Raising a lower bound a few operators at a time: 7 electrons in 6 orbitals of SiCl at 2.85 Å

SiCl, with its nuclei 2.85 Å apart along z. We keep 7 electrons in 6 atom-centred combinations of ROHF/cc-pVDZ orbitals of the doublet, and freeze the other 24. They are 1 = s(Si), 2 = p(Si→Cl), 3 = sp(Cl→Si), 4 = px(Cl), 5 = px(Si), 6 = py(Si).

Let a_p and b_p remove an up and a down electron from orbital p, and E_pq = a_p†a_q + b_p†b_q. Then H = Σ h_pq E_pq + ½ Σ (pq|rs) (E_pq E_rs − δ_qr E_ps) is defined by these rounded integrals, with h_pq = h_qp and (pq|rs) = (qp|rs) = (rs|pq). Any others are set to zero. That can drop small repulsion integrals, apart from their mean field, which we add to h. With that and the rounding, this H is only a model of the active space. Energies are in millihartree.
h11 = −2154, h22 = −1946, h33 = −2405, h44 = −2221, h55 = −1816, h66 = −1826, h12 = −181, h13 = −19, h23 = −114, h45 = −19
(11|11) = 428, (11|22) = 377, (11|33) = 195, (11|44) = 170, (11|55) = 380, (11|66) = 376, (22|22) = 390, (22|33) = 241, (22|44) = 203, (22|55) = 337, (22|66) = 335, (33|33) = 563, (33|44) = 470, (33|55) = 193, (33|66) = 200, (44|44) = 517, (44|55) = 171, (44|66) = 176, (55|55) = 376, (55|66) = 331, (66|66) = 370
(12|12) = 75, (15|15) = 83, (16|16) = 81, (23|23) = 7, (25|25) = 22, (26|26) = 22, (34|34) = 35, (56|56) = 21
(11|12) = −12, (11|13) = 3, (11|23) = −5, (11|45) = −4, (22|12) = 27, (22|13) = 4, (22|23) = 7, (33|12) = 47, (33|13) = −7, (33|23) = 11, (33|45) = 3, (44|12) = 35, (44|13) = −8, (44|23) = 3, (55|12) = 5, (55|45) = −3, (66|12) = 8, (66|45) = −2
(12|13) = −5, (12|23) = 12, (12|45) = 4, (14|15) = −2, (15|24) = 4, (15|25) = 6, (15|34) = 4, (15|35) = −2, (16|26) = 8, (16|36) = −3, (24|25) = 2, (25|34) = 4

E₀ is the lowest energy of this finite-basis H for 7 electrons with total spin 1/2. ⟨H⟩ is linear in the moments γ_pq = ⟨E_pq⟩ and Γ(pq|rs) = ⟨E_pq E_rs⟩ − δ_qr γ_ps, the spin-free one- and two-electron reduced density matrices (RDMs). As H is real, we can take the state to be real, with γ_pq = γ_qp and Γ(pq|rs) = Γ(rs|pq) = Γ(qp|sr). Minimizing ⟨H⟩ over all values of the moments that meet a chosen set of necessary conditions is a semidefinite program, and gives a lower bound (the variational 2-RDM method, or bootstrap).

Our operators are the excitations E_pq, the triplet excitations M_pq = √6 b_p†a_q, the singlet pairs S_pq = b_q a_p + b_p a_q, the triplet pairs T_pq = √6 a_q a_p, the hole pairs S† and T†, and c_p = √2 a_p and c†. The square roots only clear fractions. Averaging a state over all directions of its spin leaves γ and Γ unchanged, so we always do so, for trial states too. Then γ and Γ determine the averages of our operators' products. Normal ordering gives
⟨E_pq†E_rs⟩ = δ_pr γ_qs + Γ(qp|rs)
⟨M_pq†M_rs⟩ = 3δ_pr γ_qs − Γ(qp|rs) − 2Γ(qs|rp)
⟨S_pq†S_rs⟩ = Γ(pr|qs) + Γ(ps|qr)
⟨T_pq†T_rs⟩ = Γ(pr|qs) − Γ(ps|qr)
For holes, add 2δ_pq w_rs + 2δ_rs w_pq − δ_ps w_rq − δ_rq w_ps to each Γ(pq|rs), where w = δ − γ.

The N-representability conditions that we impose are:
- Sum rules, two for the number of electrons and one for the total spin: Σ γ_pp = 7, Σ_r Γ(pq|rr) = 6γ_pq and Σ Γ(pq|qp) = −12.
- Box bounds: 0 ≤ γ_pp ≤ 2, 0 ≤ Γ(pp|qq) ≤ 4, and any other γ is within ±1 and Γ within ±2.
- ⟨A†A⟩ ≥ 0 for each single operator A above.
- The square O†O has ⟨O†O⟩ ≥ 0 for every real combination O of the operators in a chosen basis, so that their moment matrix ⟨A†B⟩ is positive semidefinite. It has a block for each type of operator, and the constant 1 counts as type E. Complete blocks give the P (S, T), Q (S†, T†) and G (E, M) conditions.

This H is small enough to diagonalize, so we do that first. To make a trial state, we take the main kets of the exact lowest state, and optimize and round their amplitudes. This trial state, which we don't normalize, gives an upper bound. In its kets, pq creates the singlet pair a_p†b_q† + a_q†b_p†, pp creates a_p†b_p†, and a lone p creates a_p†.
ψ = 50|11 33 44 6⟩ + 33|11 23 44 6⟩ + 12|11 33 45 6⟩ + 9|11 22 44 6⟩ − 7|33 44 55 6⟩ − 5|22 33 44 6⟩ − 4|23 44 55 6⟩ + 3|11 23 45 6⟩ + 3|11 26 44 3⟩ + |11 33 56 4⟩ − |13 22 44 6⟩ − |22 33 45 6⟩ − |22 44 55 6⟩ + |26 33 44 1⟩
Its energy is U ≈ −9340.189, and its correlation energy, counted from the determinant of its most occupied natural orbitals, is 29. The orbitals hold 1.96, 0.46, 1.55, 1.94, 0.09 and 1.00 electrons. By the gap we mean U minus the lower bound, and by a gain or loss a rise or fall of the lower bound. We also solve with complete blocks beforehand, and use that bound and E₀ to judge our progress and decide when to stop.

We start with the operators that act only within orbitals {1, 2, 3, 5} or {4, 6}:
Complete blocks: c, c†
Block E: all but E14, E16, E24, E26, E34, E36, E41, E42, E43, E45, E54, E56, E61, E62, E63 and E65
Block M: all but M14, M16, M24, M26, M34, M36, M41, M42, M43, M45, M54, M56, M61, M62, M63 and M65
Block S: all but S14, S16, S24, S26, S34, S36, S45 and S56
Block S†: all but S14†, S16†, S24†, S26†, S34†, S36†, S45† and S56†
Block T: T12, T13, T15, T23, T25, T35, T46
Block T†: T12†, T13†, T15†, T23†, T25†, T35†, T46†
The bound is then −9570.7.

At each step we look for single operators or small groups that would rule out the current minimizer, and shortlist them, mainly by cheap estimates that use ψ. We try each candidate by solving again, and keep the one that raises the bound most per operator. Those that we show or work through are picked afterwards: the winner, and a sample that favours large gains and violations. Choices are made before rounding, and ties or very near ties are broken arbitrarily. Gains, losses and computed bounds follow from the rounded gaps, so a very small gain or loss shows as zero. Moments, matrix entries, weights and other diagnostics are each rounded from unrounded values, so they can disagree in the last digits, or show as zero when small. Numbers are computed in floating point unless they are called proved. Proved bounds are rounded outwards, and the windows between them come from the printed numbers, as do percentages. By the minimizer we mean the optimal moments, taken near their analytic centre if they aren't unique.

The dual solution is a certificate: it writes ⟨H⟩ as the bound plus nonnegative terms, such as weighted squares. A term's slack is its value in ψ, so the slacks add up to the gap and show where the bound, or ψ, falls short. In a tight certificate, an operator's square can therefore have a large weight only if the operator nearly annihilates ψ. A certificate's split into squares isn't unique, so squares that we quote in different places can come from different splits. In tables, O combines the new operators, and perhaps some already in the basis, so that its square has a negative average at the minimizer.

Step 1. The gap is 230.5. We try 27 candidates, and show 10.
Terms with most slack, taking at most one from each block: 8.0(2 + Γ(25|34)) has 16; 8.0(2 + Γ(12|45)) has 16; 8.0(2 + Γ(15|24)) has 16.
The off-diagonal moments that lower the minimizer's energy most, relative to ψ, are Γ(15|51) = −0.31 (−0.06 in ψ; coefficient 83 in ⟨H⟩, counting every term with this moment), Γ(25|34) = −2 (0.00 in ψ; coefficient 8 in ⟨H⟩), Γ(12|45) = −2 (0.00 in ψ; coefficient 8 in ⟨H⟩) and Γ(15|24) = −2 (0.00 in ψ; coefficient 8 in ⟨H⟩).
add | O | ⟨O†O⟩ | in ψ | gain
E34 | E34 + 0.8 E15 + 0.7 E25 | −5.5 | 0.29 | 57.4
E43 | E43 + 0.7 E15 + 0.7 E25 | −5.3 | 0.12 | 59.5
E45 | E45 + 0.8 E12 − 0.7 E55 | −5.4 | 0.19 | 71.0
E54 | E54 − E55 + 0.9 E12 | −6.6 | 1.5 | 66.0
M24 | M24 − 0.9 M15 − 0.8 M52 | −15 | 5.4 | 27.3
M34 | M35 − 0.9 M34 | −9.2 | 0.90 | 9.6
M45 | M11 + M45 | −12 | <0.1 | 68.7
M54 | M54 + 0.9 M11 − 0.9 M12 | −17 | 5.6 | 50.6
S14 | S25 + 0.8 S14 | −5.3 | 1.2 | 44.0
S14† | S14† + 0.9 S25† | −6.2 | 1.2 | 44.4
We keep E45, which moves an electron from px(Si) to px(Cl). The new certificate has E45 in the square of E45 + 0.36 E33 + 0.29 E12 − 1.21 + …, with weight 14, and its cross terms with E45 supply all of the coefficient 8 of Γ(12|54) in ⟨H⟩.

Step 2. The gap is 159.5. We try 27 candidates, and show 8.
(a) The minimizer has Γ(24|52) = −2 (−0.04 in ψ; coefficient 4 in ⟨H⟩). For A = S24† and B = S25†,
⟨A†A⟩ = 2 − γ22 − γ44 + Γ(22|44) + Γ(24|42) = 0.30
⟨A†B⟩ = −γ45 + Γ(22|45) + Γ(24|52) = −2.32, ⟨B†B⟩ = 2 − γ22 − γ55 + Γ(22|55) + Γ(25|52) = 1.11
So O = A + 0.8B has ⟨O†O⟩ = −2.7, against 0.56 in ψ.
Adding S24† would constrain Γ(25|43) and Γ(24|52), whose box-bound terms have slack 15 + 8 = 23. It gains 20.8.
(b) The minimizer has Γ(25|34) = −2 (0.00 in ψ; coefficient 8 in ⟨H⟩), Γ(15|34) = −2 (0.00 in ψ; coefficient 8 in ⟨H⟩), γ33 = 1.60, γ55 = 0.45, Γ(15|51) = −0.40, Γ(15|52) = −0.04, Γ(25|52) = −0.20 and Γ(34|43) = −1.36. For O = E43 + 0.7 E15 + 0.7 E25,
⟨O†O⟩ = [γ33 + Γ(34|43)] + 0.49[γ55 + Γ(15|51)] + 0.49[γ55 + Γ(25|52)] + 1.4Γ(15|34) + 1.4Γ(25|34) + 0.98Γ(15|52) = 0.24 + 0.02 + 0.12 − 2.80 − 2.80 − 0.04 = −5.26, against 0.12 in ψ.
Adding E43 would constrain Γ(25|34), Γ(15|34), Γ(15|43) and Γ(25|43), whose box-bound terms have slack 16 + 16 + 16 + 15 = 63. It gains 59.1.
(c) The minimizer has Γ(14|51) = 2 (−0.31 in ψ; coefficient −4 in ⟨H⟩). For A = M11 and B = M45,
⟨A†A⟩ = 3γ11 − 3Γ(11|11) = 0.03
⟨A†B⟩ = −Γ(11|45) − 2Γ(14|51) = −5.17, ⟨B†B⟩ = 3γ55 − 2Γ(44|55) − Γ(45|54) = 0
So O = A + B has ⟨O†O⟩ = −10, against less than 0.1 in ψ.
Adding M45 would constrain Γ(15|42), Γ(15|43), Γ(25|43), Γ(14|51) and Γ(24|52), whose box-bound terms have slack 16 + 16 + 15 + 9 + 8 = 64. It gains 65.9.
Gains from other candidates: E34 → 57.6; E41 → 14.0; M41 → 33.5; T24 → 14.7; T14† → 38.0.
We keep M45, which moves an electron from px(Si) to px(Cl) and flips its spin. Since M45 puts an electron into the nearly full px(Cl), it nearly annihilates ψ, and its square averages to only 0.0006 there. The new certificate has M45 in the square of M45 + 0.23 M55 − 0.12 M21 − 0.12 M31 + …, with weight 17, and its cross terms with M45 supply all of the coefficient 8 of Γ(15|43) in ⟨H⟩.

Step 3. The gap is 93.6. We try 25 candidates, and show 11.
Terms with most slack: 8.0(2 + Γ(25|34)) has 16; 8.0(2 + Γ(15|24)) has 16; 8.0(2 + Γ(15|34)) has 16.
(a) The minimizer has Γ(15|34) = −2 (0.00 in ψ; coefficient 8 in ⟨H⟩), γ33 = 1.59, γ55 = 0.33, Γ(15|51) = −0.26 and Γ(34|43) = −1.37. For O = E15 + E43,
⟨O†O⟩ = [γ55 + Γ(15|51)] + [γ33 + Γ(34|43)] + 2Γ(15|34) = 0.07 + 0.22 − 4.00 = −3.71, against 0.09 in ψ.
Adding E43 would constrain Γ(25|34) and Γ(15|34), whose box-bound terms have slack 16 + 16 = 32. It gains 31.2.
(b) The minimizer has Γ(14|15) = 2 (0.04 in ψ; coefficient −4 in ⟨H⟩), γ11 = 1.88, Γ(11|44) = 3.43, Γ(11|55) = 0.47 and Γ(14|41) = −1.68. For O = M15 + M41,
⟨O†O⟩ = [3γ55 − 2Γ(11|55) − Γ(15|51)] + [3γ11 − 2Γ(11|44) − Γ(14|41)] − 6Γ(14|15) = 0.31 + 0.46 − 12.00 = −11.23, against less than 0.1 in ψ.
Adding M41 would constrain Γ(15|24), Γ(15|34) and Γ(14|15), whose box-bound terms have slack 16 + 16 + 8 = 40. It gains 24.2.
Gains from other candidates: E24 and E34 → 50.1; E34 → 27.5; E41 → 7.7; E42 → 23.8; E54 → 6.1; M42 → 17.3; S45 → 16.8; S45† → 16.4; T34† → 4.4.
We keep E43, which moves an electron from sp(Cl→Si) to px(Cl). Since E43 puts an electron into the nearly full px(Cl), it nearly annihilates ψ, and its square averages to only 0.057 there. The new certificate has E43 in the square of E43 + 0.96 E15 + 0.96 E25 + 0.54 E53 + …, with weight 4.2, and its cross terms with E43 supply all of the coefficient 8 of Γ(15|34) in ⟨H⟩.

Step 4. The gap is 62.4. We try 24 candidates, and show 10.
Slack in each block or other part of the certificate, leaving out any that rounds to zero: box bounds 32, single operators 4, E 13, M 6, S† 7.
Terms with most slack: 8.0(2 + Γ(15|24)) has 16; 4.0(2 + Γ(24|25)) has 8.
(a) The minimizer has Γ(15|24) = −2 (0.00 in ψ; coefficient 8 in ⟨H⟩), γ22 = 0.46, γ55 = 0.34, Γ(15|51) = −0.28 and Γ(24|42) = −0.34. For O = E15 + E42,
⟨O†O⟩ = [γ55 + Γ(15|51)] + [γ22 + Γ(24|42)] + 2Γ(15|24) = 0.06 + 0.12 − 4.00 = −3.82, against 0.04 in ψ.
Adding E42 would constrain Γ(15|24) and Γ(24|25), whose box-bound terms have slack 16 + 8 = 24. It gains 24.0.
(b) The minimizer has Γ(11|45) = 1.182 (0.61 in ψ; coefficient −8 in ⟨H⟩), γ11 = 1.88, γ44 = 1.78, γ55 = 0.344, Γ(11|11) = 1.87, Γ(45|45) = 0.00 and Γ(45|54) = 0.075. For O = E45 − 0.4 E11 + 0.2 E54,
⟨O†O⟩ = [γ55 + Γ(45|54)] + 0.16[γ11 + Γ(11|11)] + 0.04[γ44 + Γ(45|54)] − 0.96Γ(11|45) + 0.4Γ(45|45) = 0.419 + 0.600 + 0.074 − 1.135 + 0.000 = −0.042, against 0.24 in ψ.
Adding E54 gains 6.2.
(c) The minimizer has Γ(24|25) = −2 (0.00 in ψ; coefficient 4 in ⟨H⟩), Γ(22|22) = 0.04 and Γ(44|55) = 0.44. For O = S22 + 0.9 S45,
⟨O†O⟩ = 2Γ(22|22) + 0.81[Γ(44|55) + Γ(45|54)] + 3.6Γ(24|25) = 0.08 + 0.42 − 7.20 = −6.70, against 0.20 in ψ.
Adding S45 would constrain Γ(15|24), Γ(24|25) and Γ(14|15), whose box-bound terms have slack 16 + 8 + 8 = 32. It gains 16.7.
Gains from other candidates: M41 → 15.9; M42 → 9.1; M56 → 3.1; S45† → 16.4; T45 → 0.0; T34† → 5.6; T56† → 2.1.
We keep E42, which moves an electron from p(Si→Cl) to px(Cl). The new certificate has E42 in the square of E15 + 0.5 E25 + 0.45 E43 + 0.35 E42 + …, with weight 12, and its cross terms with E42 supply all of the coefficient 8 of Γ(15|24) in ⟨H⟩.

Step 5. The gap is 38.4. We try 24 candidates, and show 10.
Slack by part: box bounds 7.8, single operators 4.1, E 13.3, M 5.7, S 0.6, S† 6.7, T† 0.2.
Terms with most slack: 4.0(2 − Γ(14|15)) has 8; the square of E45 + 0.61 E33 + 0.35 E55 − 1.97 + … with weight 30 has 6.
(a) The minimizer has Γ(14|15) = 2 (0.04 in ψ; coefficient −4 in ⟨H⟩), γ11 = 1.88, γ44 = 1.78, Γ(14|41) = −1.68 and Γ(15|51) = −0.29. For O = E14 − 0.7 E51,
⟨O†O⟩ = [γ44 + Γ(14|41)] + 0.49[γ11 + Γ(15|51)] − 1.4Γ(14|15) = 0.10 + 0.78 − 2.80 = −1.92, against 0.91 in ψ.
Adding E14 gains 7.4.
(b) The minimizer has γ55 = 0.35. For O = E15 − E41,
⟨O†O⟩ = [γ55 + Γ(15|51)] + [γ11 + Γ(14|41)] − 2Γ(14|15) = 0.06 + 0.20 − 4.00 = −3.74, against 0.01 in ψ.
Adding E41 gains 7.7.
(c) The minimizer has Γ(11|11) = 1.88, Γ(44|55) = 0.46 and Γ(45|54) = 0.07. For O = S11† − S45†,
⟨O†O⟩ = [4 − 4γ11 + 2Γ(11|11)] + [2 − γ44 − γ55 + Γ(44|55) + Γ(45|54)] − 4Γ(14|15) = 0.24 + 0.40 − 8.00 = −7.36, against 0.04 in ψ.
Adding S45† gains 9.1.
Gains from other candidates: M14 → 7.0; M41 → 8.3; M42 → 2.1; M43 → 0.2; M56 → 2.9; S45 → 9.1; T45† → 0.5.
We keep S45†, which puts a singlet pair into px(Cl) and px(Si). To see why S45† and S55† go together, note that S45†|11 33 45 6⟩ = −S55†|11 33 44 6⟩ and S45†|11 33 56 4⟩ = 0.5 S55†|11 33 44 6⟩. In ψ, |11 33 45 6⟩, |11 33 56 4⟩ and |11 33 44 6⟩ have amplitudes 12, 1 and 50, so they cancel in S45† + 0.23 S55†. Its square averages to 0.033 in ψ, against 0.12 for S45† alone. The new certificate has S45† in the square of S44† + 0.81 S45† + 0.28 S23† + 0.25 S55† − 0.11 S11† + …, with weight 11, and its cross terms with S45† supply all of the coefficient −4 of Γ(14|15) in ⟨H⟩.

Step 6. The gap is 29.30. We try 29 candidates.
Off the diagonal, the energy is lowered most by Γ(15|51) = −0.30 (−0.06 in ψ; coefficient 83 in ⟨H⟩), γ12 = 0.031 (0.004 in ψ; coefficient −362 in ⟨H⟩) and γ45 = 0.56 (0.31 in ψ; coefficient −38 in ⟨H⟩).
As a check, we then solve for each operator not yet in block E, with these gains: E14 → 0.05; E16 → 0.00; E24 → 0.09; E26 → 0.00; E34 → 0.02; E36 → 0.00; E41 → 0.33; E54 → 5.60; E56 → 0.00; E61 → 0.00; E62 → 0.00; E63 → 0.00; E65 → 0.00.
And for each not yet in block M: M14 → 0.00; M16 → 0.00; M24 → 0.25; M26 → 0.00; M34 → 0.49; M36 → 0.00; M41 → 0.68; M42 → 1.43; M43 → 0.00; M54 → 2.39; M56 → 2.11; M61 → 0.00; M62 → 0.00; M63 → 0.00; M65 → 0.00.
And for each not yet in block S: S14 → 0.35; S16 → 0.00; S24 → 0.09; S26 → 0.00; S34 → 0.07; S36 → 0.00; S45 → 0.61; S56 → 0.55.
And for each not yet in block S†: S14† → 0.10; S16† → 0.00; S24† → 0.02; S26† → 0.00; S34† → 1.49; S36† → 0.00; S56† → 0.00.
The best of these is also the best of our candidates. We keep E54, which moves an electron from px(Cl) to px(Si).

Step 7. The gap is 23.70. We try 27 candidates, and show 12.
Terms with most slack: the square of E33 + 0.92 E44 + 0.24 E12 − 3.06 + … with weight 125 has 6; the square of M12 + 0.71 M11 + 0.64 M22 − 0.52 M23 + … with weight 11 has 4.0.
(a) The minimizer has Γ(46|64) = −0.54 (−0.96 in ψ; coefficient 0 in ⟨H⟩), γ66 = 0.914 (1.00 in ψ), Γ(44|66) = 1.640, Γ(45|66) = 0.43, Γ(46|65) = −0.24, Γ(55|66) = 0.25 and Γ(56|65) = −0.25. For O = M46 + 0.2 M56,
⟨O†O⟩ = [3γ66 − 2Γ(44|66) − Γ(46|64)] + 0.04[3γ66 − 2Γ(55|66) − Γ(56|65)] − 0.4[2Γ(45|66) + Γ(46|65)] = 0.002 + 0.100 − 0.248 = −0.146, against 0.020 in ψ.
Adding M56 gains 1.48.
(b) The minimizer has Γ(16|62) = −0.28 (−0.02 in ψ; coefficient 16 in ⟨H⟩) and Γ(26|62) = −0.43 (−0.28 in ψ; coefficient 22 in ⟨H⟩). For A = S26, B = S36 and C = S16,
⟨A†A⟩ = Γ(22|66) + Γ(26|62) = 0
⟨A†B⟩ = Γ(23|66) + Γ(26|63) = 0.37, ⟨B†B⟩ = Γ(33|66) + Γ(36|63) = 0.88
⟨A†C⟩ = Γ(12|66) + Γ(16|62) = −0.25, ⟨B†C⟩ = Γ(13|66) + Γ(16|63) = 0.07, ⟨C†C⟩ = Γ(11|66) + Γ(16|61) = 0.81
So O = A − 0.4B + 0.3C has ⟨O†O⟩ = −0.25, against 0.10 in ψ.
Adding S16, S26 and S36 gains 3.41, though none of them helps alone.
(c) The minimizer has Γ(33|44) = 2.78 (2.99 in ψ) and γ45 = 0.47 (0.31 in ψ; coefficient −38 in ⟨H⟩). For A = T34† and B = T35†,
⟨A†A⟩ = 6 − 3γ33 − 3γ44 + Γ(33|44) − Γ(34|43) = 0
⟨A†B⟩ = −3γ45 + Γ(33|45) − Γ(34|53) = −0.23, ⟨B†B⟩ = 6 − 3γ33 − 3γ55 + Γ(33|55) − Γ(35|53) = 1.10
So O = A + 0.2B has ⟨O†O⟩ = −0.048, against 0.018 in ψ.
Adding T34† gains 2.40.
Gains from other candidates: E16 and E26 → 2.80; E62 and E63 → 1.54; M24 → 0.04; M54 → 1.32; S14 → 0.05; S26 and S36 → 1.75; S16† and S26† → 2.89; S34† → 0.53; T56† → 1.42.
We keep T34†, which puts a triplet pair into sp(Cl→Si) and px(Cl). Note that T34†|11 23 45 6⟩ = −T35†|11 23 44 6⟩. These kets have amplitudes 3 and 33 in ψ, so they cancel in T34† + 0.091 T35†. Its square averages to 0.0010 in ψ, against 0.011 for T34† alone. The new certificate has T34† in the square of T34† + 0.14 T35† + 0.03 T25† + …, with weight 91.

Step 8. The gap is 21.30. We try 28 candidates, and show 7.
Off the diagonal, the energy is lowered most by Γ(15|51) = −0.27 (−0.06 in ψ; coefficient 83 in ⟨H⟩), γ12 = 0.027 (0.004 in ψ; coefficient −362 in ⟨H⟩), Γ(12|12) = −0.19 (−0.11 in ψ; coefficient 75 in ⟨H⟩) and γ45 = 0.44 (0.31 in ψ; coefficient −38 in ⟨H⟩).
add | O | ⟨O†O⟩ | in ψ | gain
E24 | E25 − E52 + 0.7 E35 + 0.5 E53 − 0.3 E24 | −0.10 | 0.080 | 0.33
M56 | M46 + 0.2 M56 | −0.15 | 0.020 | 1.31
S16, S26, S36 | S26 − 0.4 S36 + 0.3 S16 | −0.27 | 0.10 | 2.99
S45 | S55 − 0.4 S45 + 0.2 S11 + 0.1 S44 | −0.043 | 0.026 | 0.34
S16†, S26† | S16† + 0.4 S26† | −0.12 | 0.12 | 2.68
T24† | T24† + 0.9 T34† − 0.5 T35† | −0.22 | 0.066 | 1.91
T56† | T46† + 0.3 T56† | −0.21 | 0.074 | 1.73
We keep T24†, which puts a triplet pair into p(Si→Cl) and px(Cl). Note that T24†|11 33 45 6⟩ = T35†|11 23 44 6⟩. These kets have amplitudes 12 and 33 in ψ, so they cancel in T24† − 0.36 T35†. Its square averages to 0.0030 in ψ, against 0.17 for T24† alone. The new certificate has T24† in the square of T34† + 0.64 T24† − 0.23 T35† + 0.03 T15† + …, with weight 32, and its cross terms with T24† supply −122 of the coefficient −228 of γ23 in ⟨H⟩.

Step 9. The gap is 19.39. We try 27 candidates, and show 9.
Slack by part: single operators 2.4, E 4.5, M 6.0, S 0.5, S† 5.0, T† 1.0.
(a) The minimizer has Γ(46|64) = −0.63 (−0.96 in ψ; coefficient 0 in ⟨H⟩) and γ45 = 0.46 (0.31 in ψ; coefficient −38 in ⟨H⟩). For A = T46† and B = T56†,
⟨A†A⟩ = 6 − 3γ44 − 3γ66 + Γ(44|66) − Γ(46|64) = 0
⟨A†B⟩ = −3γ45 + Γ(45|66) − Γ(46|65) = −0.79, ⟨B†B⟩ = 6 − 3γ55 − 3γ66 + Γ(55|66) − Γ(56|65) = 2.78
So O = A + 0.3B has ⟨O†O⟩ = −0.22, against 0.074 in ψ.
Adding T56† gains 1.71.
(b) The minimizer has Γ(46|64) = −0.63 (−0.96 in ψ; coefficient 0 in ⟨H⟩), γ66 = 0.965 (1.000 in ψ), Γ(44|66) = 1.760, Γ(45|66) = 0.43, Γ(46|65) = −0.16, Γ(55|66) = 0.25 and Γ(56|65) = −0.25. For O = M46 + 0.2 M56,
⟨O†O⟩ = [3γ66 − 2Γ(44|66) − Γ(46|64)] + 0.04[3γ66 − 2Γ(55|66) − Γ(56|65)] − 0.4[2Γ(45|66) + Γ(46|65)] = 0.005 + 0.106 − 0.280 = −0.169, against 0.020 in ψ.
Adding M56 gains 1.51.
Gains from other candidates: E16 and E26 → 2.12; E24 → 0.63; E41 → 0.05; S16, S26 and S36 → 2.43; S56 → 0.46; S34† → 1.36; T14† → 0.02.
We keep T56†, which puts a triplet pair into px(Si) and py(Si). The new certificate has T56† in the square of T46† + 0.19 T56†, with weight 13, and its cross terms with T56† supply −16 of the coefficient −38 of γ45 in ⟨H⟩.

Step 10. The gap is 17.68. We try 25 candidates, and show 9.
Terms with most slack: the square of M11 + 0.95 M12 − 0.83 M33 − 0.65 M13 + … with weight 9.4 has 4.5; the square of S11† + 0.44 S12† + 0.28 S22† + 0.22 S66† + … with weight 70 has 2.3; the square of E33 + 0.72 E44 − 0.42 E32 − 2.67 + … with weight 124 has 2.1.
add | O | ⟨O†O⟩ | in ψ | gain
E16, E26 | E16 + 0.4 E26 | −0.13 | 0.12 | 2.20
M14 | M35 + 0.3 M14 + 0.3 M25 + 0.04 M51 | −0.017 | 0.023 | 0.08
M42 | M42 − 0.9 M35 − 0.3 M25 | −0.18 | 0.020 | 0.66
M54 | M12 − 0.8 M44 − 0.5 M13 − 0.3 M54 − 0.3 M66 − 0.1 M21 | −0.16 | 0.42 | 0.37
M56 | M46 + 0.2 M56 | −0.060 | 0.020 | 0.12
S16, S26, S36 | S26 − 0.4 S36 + 0.3 S16 | −0.20 | 0.10 | 1.56
S16†, S26† | S16† + 0.4 S26† | −0.12 | 0.12 | 2.29
S34† | S15† − S34† | −0.12 | 0.014 | 1.11
T45† | T23† − T45† | −0.15 | 0.006 | 0.60
We keep S16† and S26†.

Steps 11 to 14, showing only what we keep:
step | gap | add | O | ⟨O†O⟩ | in ψ | gain
11 | 15.39 | S34† | S15† − S34† | −0.080 | 0.014 | 1.00
12 | 14.39 | S24† | S15† + 0.6 S24† + 0.2 S25† | −0.062 | 0.023 | 1.33
13 | 13.06 | T26†, T36† | T36† + 0.5 T26† | −0.20 | 0.062 | 0.85
14 | 12.21 | M42 | M42 − 0.8 M35 − 0.3 M25 | −0.12 | 0.019 | 0.36

With 16 operators added, the bound is −9352.04 and the gap is 11.85. We stop here to keep the program small.

Gains from completing one block: E → 1.17; M → 0.38; S → 0.54; S† → 0.39; T → 0.00; T† → 0.31.
Completing every block, which gives all of P, Q and G, would leave a gap of 9.87. Adding the T1 and T2 conditions as well, ⟨O†O + OO†⟩ ≥ 0 for every cubic O, would leave 2.187.

To see which of the first 13 choices still matter, we take each out of the final basis in turn:
operators | gain when added | loss if removed now
E45 | 71.0 | 2.06
M45 | 65.9 | 13.79
E43 | 31.2 | 16.04
E42 | 24.0 | 1.01
S45† | 9.1 | 8.13
E54 | 5.60 | 1.90
T34† | 2.40 | 6.20
T24† | 1.91 | 3.10
T56† | 1.71 | 1.50
S16†, S26† | 2.29 | 1.58
S34† | 1.00 | 2.13
S24† | 1.33 | 1.50
T26†, T36† | 0.85 | 0.91

The sum-of-squares certificate for the conditions that we chose, rounded to rational numbers and verified in exact arithmetic, proves E₀ ≥ −9352.05. These are some of its main squares:
weight | operator | slack
109 | S11† + 0.18 S66† + 0.17 S55† + 0.16 S22† + … | 1.6
97 | E33 + 0.88 E44 − 0.51 E32 − 3.1 + … | 1.3
29 | S12† + 0.49 S23† + 0.28 S22† + 0.06 S13† + … | 0.9
15 | M32 − 0.84 M33 − 0.4 M23 + 0.28 M45 + … | 1.4
15 | T24† − 0.69 T35† − 0.13 T25† + … | 0.3
6.7 | M22 − 0.6 M13 + 0.46 M45 + 0.44 M12 + … | 0.5
Note that S11†|33 44 55 6⟩ = S55†|11 33 44 6⟩. These kets have amplitudes −7 and 50 in ψ, so they cancel in S11† + 0.14 S55†. Its square averages to 0.023 in ψ, against 0.087 for S11† alone.

With the trial state, we have proved −9352.05 ≤ E₀ ≤ −9340.18, a window of 11.87, or 41% of ψ's correlation energy. Our earlier diagonalization gave E₀ ≈ −9341.42, so the lower bound is off by 10.63 and the upper by 1.24.